Two-electron density-matrix bounds for mercaptophosphaethyne (HSCP) with C–P at 2.2 Å, (8e, 7o)

The model geometry is planar Cs, with these bond lengths in Å: C–P 1.55; C–S 1.68; S–H 1.33. Angles: P–C–S 180°, H–S–C 100°. From there C–P is set to 2.2 Å, the pieces moving rigidly. H is the Coulomb Hamiltonian of 8 electrons in the 7 natural orbitals of a ¹A′ CASSCF/cc-pVDZ solution, with 15 inner orbitals (12 a′, 3 a″) kept full. This finite model is defined by its integrals in double precision, and its lower bounds say nothing about the continuum.

Orbitals (Cs labels; main atomic weights):
1 (a′): P 3s
2 (a′): σ(C–P); P 3p 36%, C 2s 34%
3 (a″): π(C–P); P 3p 64%, C 2p 34%
4 (a′): in-plane π(C–P); P 3p 52%, C 2p 46%
5 (a′): in-plane π*(C–P); C 2p 50%, P 3p 48%
6 (a″): π*(C–P, C–S); C 2p 57%, P 3p 35%
7 (a′): σ*(C–P); P 3p 62%, C 2s 21%

The determinant Φ with occupations |2222000⟩ lies at −776.4419 hartree. E is H's lowest singlet eigenvalue, in millihartree (mEh) from there, and −E will be called the correlation energy. How closely does each positivity condition bound E, and what does it forbid?

Energy bounds are rounded outwards (lower ones down, upper ones up). The gaps and percentages that follow come from the printed numbers, and are rounded down where marked ≥.

⟨H⟩ is linear in the one- and two-electron density matrices (the moments), so its minimum under conditions that every state obeys is a lower bound, here certified in interval arithmetic. The minimizing moments are called the optimum. With annihilators a, occupations n = a†a and their total N, ⟨B†B⟩ ≥ 0 for any linear combination B of monomials aa (D), a†a† (Q) or a†a (G). For aaa (T1) or a†aa (T2), the three-electron terms cancel in ⟨B†B + BB†⟩ ≥ 0. The moments are spin-invariant, and obey the sum rules ⟨X(N − 8)⟩ = ⟨XS_z⟩ = 0 for X = 1 or a†a. So the 8 electrons form 10 singlet and 18 triplet pairs, and the 6 holes 6 and 9. The 365 distinct moments fill blocks of these sizes.
operators | A′ | A″
D, Q, spin 0 | 18 | 10
D, Q, spin 1 | 11 | 10
G, spin 0 | 29 | 20
G, spin 1 | 29 | 20
T1, spin 1/2 | 60 | 52
T1, spin 3/2 | 15 | 20
T2, spin 1/2 | 185 | 158
T2, spin 3/2 | 75 | 72

H couples Φ by V = 138 mEh to a function with occupations |2220200⟩ that lies Δ = 207 above it, so those two alone reach about Δ/2 − √(V² + Δ²/4) = −69. Full CI (260 ¹A′ functions) gives a state Ψ with the leading weights |2222000⟩ 0.705, |2220200⟩ 0.088, |2211110⟩ 0.059, |2202020⟩ 0.050, |2112011⟩ 0.022, |2121101⟩ 0.021 and occupations 1.993, 1.902, 1.756, 1.680, 0.323, 0.247, 0.099. Ψ proves E ≤ −190.01 and is numerically exact, so a lower bound's gap to that is its own slack. Among cheaper upper bounds, CISD (51 functions) gives −154, CISDT (134 functions) gives −159 and CISDTQ (222 functions) gives −186.5.

In the ladder, Pauli caps each spin orbital at one electron. An eigenvalue is the least value of a condition's mean square over B with coefficients of norm 1, and the last column has those below −10⁻⁵ of the next two conditions, at each optimum.
conditions | E ≥ | gap | gap over −E | seconds | eigenvalues
D | −4259 | 4068.99 | 2141% | 0.05 | Q −3.0, G −12
D+Pauli | −3011 | 2820.99 | 1485% | 0.06 | Q −1.0, G −6.0
DQ | −1116 | 925.99 | 487% | 0.06 | G −1.9, T1 −0.48
DG | −241.2 | 51.19 | 27% | 0.09 | Q −0.17, T1 −0.13
DQG | −206.53 | 16.52 | 8.7% | 0.1 | T1 −0.020, T2 −0.029
DQG+T1 | −201.06 | 11.05 | 5.8% | 0.2 | T2 −0.015
DQG+T2 | −193.25 | 3.24 | 1.7% | 1.4 | T1 −0.00008
DQG+T1+T2 | −193.25 | 3.24 | 1.7% | 1.5 | –

D alone lets orbital 1 [P 3s] hold 3.59 electrons, and Pauli closes 31% of the D gap.

The D+Pauli optimum violates Q, for example on orbitals 1 [P 3s] and 5 [in-plane π*(C–P)]. For B = a†₁↑a†₅↑, B†B = (1−n₁↑)(1−n₅↑) = 1 − n₁↑ − n₅↑ + n₁↑n₅↑ has the mean 0.002 in Ψ, but −0.721 in that optimum. In all, Q closes 67% of the D+Pauli gap. Imposing this inequality alone gives E ≥ −2957, or 2.8% of the gain from Q. All of Q on these 2 orbitals gives E ≥ −2839, or 9.1% of that gain.

The DQ optimum violates G, for example on orbitals 2 [σ(C–P)], 3 [π(C–P)], 6 [π*(C–P, C–S)] and 7 [σ*(C–P)]. Take B₁ = a†₇↓a₆↓ and B₂ = a†₂↑a₃↑.
rounded mean of | Ψ | DQ
B₁†B₁ = n₆↓(1−n₇↓) = n₆↓ − n₆↓n₇↓ | 0.114 | 0.046
B₂†B₂ = (1−n₂↑)n₃↑ = n₃↑ − n₂↑n₃↑ | 0.040 | 0.023
B₁†B₂ = a†₆↓a₇↓a†₂↑a₃↑ = a†₂↑a†₆↓a₇↓a₃↑ | −0.032 | −0.200
In the last column the cross term's size exceeds the Cauchy–Schwarz limit √(0.046×0.023) = 0.033. For B = B₁ + B₂, ⟨B†B⟩ = 0.046 + 0.023 − 2×0.200 = −0.331, against 0.090 in Ψ. In all, G closes 98% of the DQ gap. Imposing this 2×2 block alone gains next to nothing. All of G on these 4 orbitals gives E ≥ −940, or 19% of the gain from G.

The DG optimum violates Q, for example on orbitals 3 [π(C–P)], 4 [in-plane π(C–P)] and 5 [in-plane π*(C–P)]. Take B₁ = a†₅↑a†₅↓, B₂ = a†₄↑a†₄↓ and B₃ = a†₃↑a†₃↓.
rounded mean of | Ψ | DG
B₁†B₁ = (1−n₅↑)(1−n₅↓) = 1 − n₅↑ − n₅↓ + n₅↑n₅↓ | 0.794 | 0.754
B₂†B₂ = (1−n₄↑)(1−n₄↓) = 1 − n₄↑ − n₄↓ + n₄↑n₄↓ | 0.115 | 0.097
B₃†B₃ = (1−n₃↑)(1−n₃↓) = 1 − n₃↑ − n₃↓ + n₃↑n₃↓ | 0.075 | 0.047
B₁†B₂ = a₅↓a₅↑a†₄↑a†₄↓ = a†₄↑a†₄↓a₅↓a₅↑ | −0.296 | −0.300
B₁†B₃ = a₅↓a₅↑a†₃↑a†₃↓ = a†₃↑a†₃↓a₅↓a₅↑ | −0.020 | −0.012
B₂†B₃ = a₄↓a₄↑a†₃↑a†₃↓ = a†₃↑a†₃↓a₄↓a₄↑ | 0.011 | −0.087
For B = B₁ + 2B₂ + B₃, the last column gives ⟨B†B⟩ = 0.754 + 4×0.097 + 0.047 − 4×0.300 − 2×0.012 − 4×0.087 = −0.383, against 0.149 in Ψ. In all, Q closes 68% of the DG gap. Imposing this 3×3 block alone gives E ≥ −240.5, or 2.0% of the gain from Q. All of Q on these 3 orbitals gives E ≥ −240.0, or 3.5% of that gain.

The DQG optimum violates T1, for example on orbitals 2 [σ(C–P)], 3 [π(C–P)] and 6 [π*(C–P, C–S)]. Take B₁ = a₆↑a₂↓a₂↑ and B₂ = a₆↑a₃↓a₃↑ (braces are anticommutators).
rounded mean of | Ψ | DQG
{B₁†, B₁} = n₂↑n₂↓n₆↑ + (1−n₂↑)(1−n₂↓)(1−n₆↑) = 1 − n₂↑ − n₂↓ − n₆↑ + n₂↑n₂↓ + n₂↑n₆↑ + n₂↓n₆↑ | 0.107 | 0.106
{B₂†, B₂} = n₃↑n₃↓n₆↑ + (1−n₃↑)(1−n₃↓)(1−n₆↑) | 0.004 | 0.000
{B₁†, B₂} = [n₆↑ + (1−n₆↑)]a†₂↑a†₂↓a₃↓a₃↑ = a†₂↑a†₂↓a₃↓a₃↑ | 0.015 | 0.029
In the last column B₂ has a mean square of about zero, which by Cauchy–Schwarz leaves no room for such a cross term. For B = B₁ − 3B₂, ⟨B†B + BB†⟩ = 0.106 + 9×0.000 − 6×0.029 = −0.068, against 0.053 in Ψ. In all, T1 closes 33% of the DQG gap. Imposing this 2×2 block alone gives E ≥ −206.39, or 2.6% of the gain from T1. All of T1 on these 3 orbitals gives E ≥ −206.38, or 2.7% of that gain.

The DQG optimum violates T2, for example on orbitals 2 [σ(C–P)], 3 [π(C–P)], 4 [in-plane π(C–P)], 5 [in-plane π*(C–P)] and 7 [σ*(C–P)]. Take B₁ = a†₃↓a₇↑a₂↑ and B₂ = a†₃↓a₅↑a₄↑.
rounded mean of | Ψ | DQG
{B₁†, B₁} = n₂↑(1−n₃↓)n₇↑ + (1−n₂↑)n₃↓(1−n₇↑) = n₃↓ − n₂↑n₃↓ + n₂↑n₇↑ − n₃↓n₇↑ | 0.010 | 0.003
{B₂†, B₂} = (1−n₃↓)n₄↑n₅↑ + n₃↓(1−n₄↑)(1−n₅↑) | 0.007 | 0.002
{B₁†, B₂} = [(1−n₃↓) + n₃↓]a†₂↑a†₇↑a₅↑a₄↑ = a†₂↑a†₇↑a₅↑a₄↑ | 0.004 | 0.008
In the last column the cross term's size exceeds the Cauchy–Schwarz limit √(0.003×0.002) = 0.002. For B = B₁ − B₂, ⟨B†B + BB†⟩ = 0.003 + 0.002 − 2×0.008 = −0.011, against 0.009 in Ψ. In all, T2 closes 80% of the DQG gap. Imposing this 2×2 block alone gives E ≥ −206.29, or 1.8% of the gain from T2. All of T2 on these 5 orbitals gives E ≥ −203.88, or 20% of that gain.

The DQG+T1 optimum violates T2, for example on orbitals 2 [σ(C–P)], 5 [in-plane π*(C–P)], 6 [π*(C–P, C–S)] and 7 [σ*(C–P)]. Take B₁ = a†₆↓a₇↑a₆↑, B₂ = a†₅↓a₇↑a₅↑ and B₃ = a†₂↓a₇↑a₂↑.
rounded mean of | Ψ | DQG+T1
{B₁†, B₁} = n₆↑(1−n₆↓)n₇↑ + (1−n₆↑)n₆↓(1−n₇↑) = n₆↓ − n₆↑n₆↓ + n₆↑n₇↑ − n₆↓n₇↑ | 0.0335 | 0.0372
{B₂†, B₂} = n₅↑(1−n₅↓)n₇↑ + (1−n₅↑)n₅↓(1−n₇↑) | 0.0322 | 0.0368
{B₃†, B₃} = n₂↑(1−n₂↓)n₇↑ + (1−n₂↑)n₂↓(1−n₇↑) | 0.0200 | 0.0150
{B₁†, B₂} = [n₇↑ + (1−n₇↑)]a†₅↓a†₆↑a₆↓a₅↑ = a†₅↓a†₆↑a₆↓a₅↑ | −0.0304 | −0.0345
{B₁†, B₃} = [n₇↑ + (1−n₇↑)]a†₂↓a†₆↑a₆↓a₂↑ = a†₂↓a†₆↑a₆↓a₂↑ | 0.0041 | 0.0068
{B₂†, B₃} = [n₇↑ + (1−n₇↑)]a†₂↓a†₅↑a₅↓a₂↑ = a†₂↓a†₅↑a₅↓a₂↑ | 0.0021 | 0.0064
For B = B₁ + B₂ − B₃, the last column gives ⟨B†B + BB†⟩ = 0.0372 + 0.0368 + 0.0150 − 2×0.0345 − 2×0.0068 − 2×0.0064 = −0.0064, against 0.0125 in Ψ. In all, T2 closes 71% of the DQG+T1 gap. Imposing this 3×3 block alone gives E ≥ −200.90, or 2.0% of the gain from T2. All of T2 on these 4 orbitals gives E ≥ −200.65, or 5.2% of that gain.

The optima's moments, here and above, are uncertified. In this selection, n with no arrow counts both spins, and S is an orbital's spin.
rounded mean of | Ψ | DQG+T1+T2 | DQG+T1 | DQG | DQ
n₁ | 1.993 | 1.992 | 1.987 | 1.985 | 1.953
n₂ | 1.902 | 1.899 | 1.901 | 1.897 | 1.278
n₃ | 1.756 | 1.746 | 1.750 | 1.753 | 1.218
n₄ | 1.680 | 1.679 | 1.689 | 1.670 | 1.228
n₅ | 0.323 | 0.324 | 0.321 | 0.337 | 0.779
n₆ | 0.247 | 0.257 | 0.248 | 0.255 | 0.783
n₇ | 0.099 | 0.101 | 0.104 | 0.104 | 0.761
a†₅↑a†₅↓a₄↓a₄↑ | −0.296 | −0.292 | −0.286 | −0.297 | −0.368
a†₆↑a†₆↓a₃↓a₃↑ | −0.237 | −0.235 | −0.234 | −0.225 | −0.321
a†₇↑a†₇↓a₂↓a₂↑ | −0.114 | −0.115 | −0.123 | −0.120 | −0.213
S₅·S₆ | −0.046 | −0.049 | −0.052 | −0.057 | 0.094
S₂·S₃ | −0.020 | −0.021 | −0.021 | −0.019 | 0.110

So −193.25 ≤ E ≤ −190.01. CISD provably holds at least 154/206.53 ≥ 74.5% of the correlation energy by DQG, and 154/193.25 ≥ 79.6% by DQG+T1+T2.